Ground-state bootstrap of two planar rotors with chiral coupling

The angles φⱼ have period 2π, and nⱼ = −i ∂/∂φⱼ has no cut-off. H = n₁² + 2n₂² + V, with
  V = 4 sin(φ₁ − φ₂) − 6 cos 3φ₁ − 6 cos 3φ₂.
Bound the ground energy E₀ on both sides.

Bounds are rounded outwards (lower ones down, upper ones up). Gaps and growth factors come from the printed numbers.

For an angle θ, write i[H, θ] = 2κm with [θ, m] = i, and V′ = i[m, V]. The stationarity of m sin tθ is the recursion 2κt⟨m cos tθ m⟩ = ⟨V′ sin tθ⟩ − ½κt³⟨cos tθ⟩. For instance, at t = 1:
  θ = 3φ₁: κ = 9, m = (1/3)n₁, V′ = (4 cos(φ₁ − φ₂) + 18 sin 3φ₁)/3
    ⟨m cos θ m⟩ = (18 − 27⟨cos 3φ₁⟩ + 4⟨sin(2φ₁ + φ₂)⟩ + 4⟨sin(4φ₁ − φ₂)⟩ − 18⟨cos 6φ₁⟩)/108
  θ = φ₁ − φ₂: κ = 3, m = (n₁ − 2n₂)/3, V′ = 4 cos(φ₁ − φ₂) + 6 sin 3φ₁ − 12 sin 3φ₂
    ⟨m cos θ m⟩ = (−3⟨cos(φ₁ − φ₂)⟩ + 6⟨cos(2φ₁ + φ₂)⟩ + 12⟨cos(φ₁ + 2φ₂)⟩ + 4⟨sin(2φ₁ − 2φ₂)⟩ − 6⟨cos(4φ₁ − φ₂)⟩ − 12⟨cos(φ₁ − 4φ₂)⟩)/12
  θ = 3φ₂: κ = 18, m = (1/3)n₂, V′ = (−4 cos(φ₁ − φ₂) + 18 sin 3φ₂)/3
    ⟨m cos θ m⟩ = (9 − 2⟨sin(φ₁ + 2φ₂)⟩ − 27⟨cos 3φ₂⟩ + 2⟨sin(φ₁ − 4φ₂)⟩ − 9⟨cos 6φ₂⟩)/108

For a real periodic F, H is the local energy ε = (H exp F)/exp F plus a positive form in the operators ∂ⱼ − ∂ⱼF. Take
  F = −0.38 sin(φ₁ − φ₂) + 0.41 cos 3φ₁ + 0.26 cos 3φ₂
  ∂₁F = −0.38 cos(φ₁ − φ₂) − 1.23 sin 3φ₁
  ∂₂F = 0.38 cos(φ₁ − φ₂) − 0.78 sin 3φ₂
  ε = −1.58145 + 2.86 sin(φ₁ − φ₂) − 2.31 cos 3φ₁ − 0.4674 sin(2φ₁ + φ₂) + 0.5928 sin(φ₁ + 2φ₂) − 1.32 cos 3φ₂ − 0.2166 cos(2φ₁ − 2φ₂) − 0.4674 sin(4φ₁ − φ₂) − 0.5928 sin(φ₁ − 4φ₂) + 0.75645 cos 6φ₁ + 0.6084 cos 6φ₂
A sum of squares proves ε ≥ −7.1, so E₀ ≥ −7.1. With more harmonics,
  F = −0.51 sin(φ₁ − φ₂) + 0.52 cos 3φ₁ − 0.06 sin(φ₁ + 2φ₂) + 0.28 cos 3φ₂ + 0.01 sin(φ₁ − 4φ₂) − 0.03 cos 6φ₁ − 0.01 cos 6φ₂
  ε = −2.3502 + 2.6044 sin(φ₁ − φ₂) − 1.0392 cos 3φ₁ + 0.0918 cos(2φ₁ + φ₂) − 0.7956 sin(2φ₁ + φ₂) + 0.3216 sin(φ₁ + 2φ₂) − 0.7215 cos 3φ₂ − 0.39915 cos(2φ₁ − 2φ₂) − 0.0936 sin(2φ₁ − 2φ₂) − 0.7956 sin(4φ₁ − φ₂) − 0.5412 sin(φ₁ − 4φ₂) + 0.1368 cos 6φ₁ + 0.0918 sin(5φ₁ + φ₂) − 0.0936 sin(4φ₁ + 2φ₂) − 0.0162 cos(2φ₁ + 4φ₂) + 0.0156 sin(2φ₁ + 4φ₂) − 0.2628 sin(φ₁ + 5φ₂) − 0.0234 cos 6φ₂ + 0.0108 sin(5φ₁ − 2φ₂) + 0.0459 cos(2φ₁ − 5φ₂) + 0.0918 sin(7φ₁ − φ₂) + 0.0156 sin(4φ₁ − 4φ₂) + 0.1284 sin(φ₁ − 7φ₂) − 0.2808 cos 9φ₁ + 0.0108 sin(7φ₁ + 2φ₂) − 0.0018 sin(5φ₁ + 4φ₂) + 0.0144 sin(φ₁ + 8φ₂) − 0.1008 cos 9φ₂ − 0.00165 cos(2φ₁ − 8φ₂) − 0.0018 sin(7φ₁ − 4φ₂) − 0.0048 sin(φ₁ − 10φ₂) + 0.0162 cos 12φ₁ + 0.0036 cos 12φ₂
Now ε ≥ −6.3, so E₀ ≥ −6.3.

At level L, an operator O combines products of up to L of V's exponentials, and of up to L − 1 with one nⱼ. Every state has ⟨O†O⟩ ≥ 0, and the ground state is stationary and has ⟨O†[H, O]⟩ ≥ 0 too. The least and greatest ⟨H⟩ that they allow bound E₀, by exactly checked semidefinite duals. The gap is from the lower bound to the best trial energy, relative to the energy gained from V, −E₀ ≈ 4.80.

L | operators | lower, from ⟨O†O⟩ alone | lower | upper | gap | seconds
1 | 9 | −7.10 | −6.28 | none | 0.31 | 0.06
2 | 39 | −4.899 | −4.826 | 1.89 | 0.0056 | 2

Trial states give E₀ ≤ −4.65 (a product state) and E₀ ≤ −4.799 (all |nⱼ| ≤ 15). With constraints left out at level 2:

restriction | lower | distance from the best trial energy grows by
no exponential multiplies an nⱼ | −5.00 | ×7.4
only multiples of one term's angle | −4.94 | ×5.2
⟨O†[H, O]⟩ ≥ 0 only at level 1, stationarity kept | −4.881 | ×3.0
no new operator uses 3φ₁ | −5.14 | ×13
no new operator uses φ₁ − φ₂ | −5.08 | ×10

The constraints bound other means too. The last two columns are uncertified.

mean of | certified at level 2, with ⟨H⟩ ≤ the trial energy | an optimum of ⟨O†O⟩ ≥ 0 at level 1 | product state
sin(φ₁ − φ₂) | [−0.761, −0.708] | −0.82 | −0.74
cos 3φ₁ | [0.519, 0.577] | 0.61 | 0.57
cos 3φ₂ | [0.342, 0.393] | 0.49 | 0.38
n₁² | [1.59, 1.94] | 1.33 | 1.97
n₁n₂ | [−0.177, −0.107] | −0.099 | 0 within 10⁻⁴
cos(φ₁ − φ₂) | [−0.29, −0.16] | 0 within 10⁻⁴ | −0.27
n₂² | [0.84, 1.04] | 0.74 | 1.01

Second-order perturbation theory gives −5.667, which is provably too low. The harmonic approximation min V + ½Σω, with min V ≈ −15.530 and ω ≈ 10.67, 15.17, gives −2.61, which is provably too high.